The Hartree–Fock weight in H₃CBeH, from energy moments

H₃CBeH has C–Be–H′ in that order along the threefold axis z, and one H in the yz plane. It has C–H = 1.11 Å, C–Be = 1.68 Å, Be–H′ = 1.33 Å and ∠HCBe = 112°. Ĥ is the Coulomb Hamiltonian of 8 electrons (6 more are frozen) in 7 orbitals: 1e⁴ 4a₁² 5a₁² of Hartree–Fock (RHF) in cc-pVDZ, and the span of their 3 most occupied MP2 natural virtuals. Its rounded integrals define a finite-basis problem, not the continuum one. Energies are in mEh, with totals counted from E(RHF) = −54.822 Eh. The Fock levels are 1e −525 (54% on C), 4a₁ −470, 5a₁ −427 (48% on C), 2e 581 (56% on H) and 6a₁ 593 (55% on Be). Percentages are uncertified weights of orbitals on sets of like atoms and, below, of vectors in excitations i → a of the RHF determinant (only the largest are listed).

ψ is the lowest of 260 ¹A′ states (in Cs), with energy E₀. Bound w = |⟨Φ|ψ⟩|², for the RHF determinant Φ, from its Lanczos coefficients a_k (diagonal) and b_k, which encode its energy moments, and a sharp floor under the second level. Bounds are rounded outwards. Widths are taken from the printed bounds; other table entries, intermediate steps and diagnostics use unrounded values.

As exceptions, (V/D)², the share of the variance and the share of the slack come from the printed numbers.

The second ¹A′ level (77% 5a₁ → 2e), rounded down, is β = 609. A verified Cholesky factorization of Ĥ − β plus a rank-one term proves that only ψ lies below it (this step needs the whole matrix, and is not timed below). So w is Φ's whole weight below 609. These are the heaviest excitations in ψ, each with the norm V and mean energy D of its part of ĤΦ, and the first-order weight (V/D)² (all uncertified):
excitation | coupling V | energy D | (V/D)² | weight in ψ
1e² → 2e² | 178 | 1572 | 0.013 | 0.012
1e 5a₁ → 2e 6a₁ | 112 | 1656 | 0.0046 | 0.0036
5a₁² → 6a₁² | 84 | 1421 | 0.0035 | 0.0029
1e 5a₁ → 2e² | 45 | 1363 | 0.0011 | 0.0012
5a₁² → 2e² | 41 | 1495 | 0.00075 | 0.00079

Their V² make up 88% of the variance, b₁² = 250.66². With a₁ = 0, Cantelli's inequality gives w ≥ 609²/(609² + 250.66²) ≈ 0.855. Next, a₂ = 1671.39, so the Ritz values are 835.695 ∓ √(835.695² + 250.66²) = −36.78 and 1708.17. As E₀ is below the first, averaging (Ĥ − 1708.17)² in Φ gives w ≤ (250.66² + 1708.17²)/1744.95² ≈ 0.979 (Gauss). For the other side, the pivots of the Lanczos matrix minus β start from d₁ = −609, with d₂ = 1671.39 − 609 + 250.66²/609 = 1165.6. Closing the chain with a* = β + b₂²/d₂ = 609 + 405.09²/1165.6 = 749.8 makes β an eigenvalue, with the levels −41.7, 609 and 1853.9 (Gauss–Radau) and the lowest eigenvector (1, −0.1665, 0.0852). No spectrum with these moments has less weight below β (Chebyshev–Markov–Stieltjes), so w ≥ 1/(1 + 0.1665² + 0.0852²) ≈ 0.966.

Repeating this for 6 steps (0.4 ms to find a_k and b_k), the lowest levels also enclose E₀ (Lehmann, Ritz). The last column uses the uncertified w = 0.97641:
k | a_k | b_k | d_k | a* | E₀ ≥ | E₀ ≤ | w ≥ | w ≤ | width/(1 − w)
1 | 0 | 251 | −609 | 506 | −103.2 | 0 | 0.855 | 1 | 6.1
2 | 1671 | 405 | 1166 | 750 | −41.8 | −36.7 | 0.966 | 0.979 | 0.55
3 | 2738 | 918 | 1988 | 1033 | −38.61 | −38.07 | 0.9752 | 0.9770 | 0.076
4 | 2412 | 989 | 1379 | 1317 | −38.358 | −38.261 | 0.97611 | 0.97653 | 0.018
5 | 3696 | 1118 | 2379 | 1134 | −38.301 | −38.287 | 0.976376 | 0.976442 | 0.0028
6 | 2577 | 1568 | 1443 | 2313 | −38.2963 | −38.2923 | 0.976399 | 0.976423 | 0.0010

At k = 3, 67% of the slack is in the lower bound, whose spectrum puts 0.0035 at 609. The true second level has no weight, and the heaviest excited levels have 0.0062 at 1355 (46% 1e² → 2e²), 0.0022 at 1612 (79% 1e² → 2e²) and 0.0094 at 1792 (44% 1e² → 2e²), uncertified. Lowering β to 285 or 91 would leave w ≥ 0.9716 or 0.951. Knowing E₀ = −38.29 would give Eckart's w ≥ 609/647.29 ≈ 0.940, and Gordon's w ≤ 1/(1 + (38.29/250.66)²) ≈ 0.978, and then [0.9749, 0.9766] at k = 2, [0.97623, 0.97643] at k = 3 and [0.976382, 0.976416] at k = 4.

Varying C–Be, with new orbitals each time:
C–Be | b₁ | a₂ | b₂ | β | w ≥ (Cantelli) | w at k = 2 | w later | heaviest excitation
1.50 Å | 249 | 1679 | 400 | 607 | 0.856 | [0.967, 0.980] | [0.9756, 0.9775] at k = 3 | 1.1% 1e² → 2e²
1.68 Å | 251 | 1671 | 405 | 609 | 0.855 | [0.966, 0.979] | [0.9752, 0.9770] at k = 3 | 1.2% 1e² → 2e²
2.00 Å | 265 | 1653 | 478 | 546 | 0.809 | [0.953, 0.977] | [0.9683, 0.9728] at k = 3 | 1.2% 1e² → 2e²
2.30 Å | 275 | 1605 | 553 | 423 | 0.702 | [0.926, 0.974] | [0.9583, 0.9630] at k = 4 | 1.7% 5a₁² → 6a₁²
2.70 Å | 281 | 1531 | 625 | 304 | 0.540 | [0.868, 0.970] | [0.9351, 0.9402] at k = 5 | 4.0% 5a₁² → 6a₁²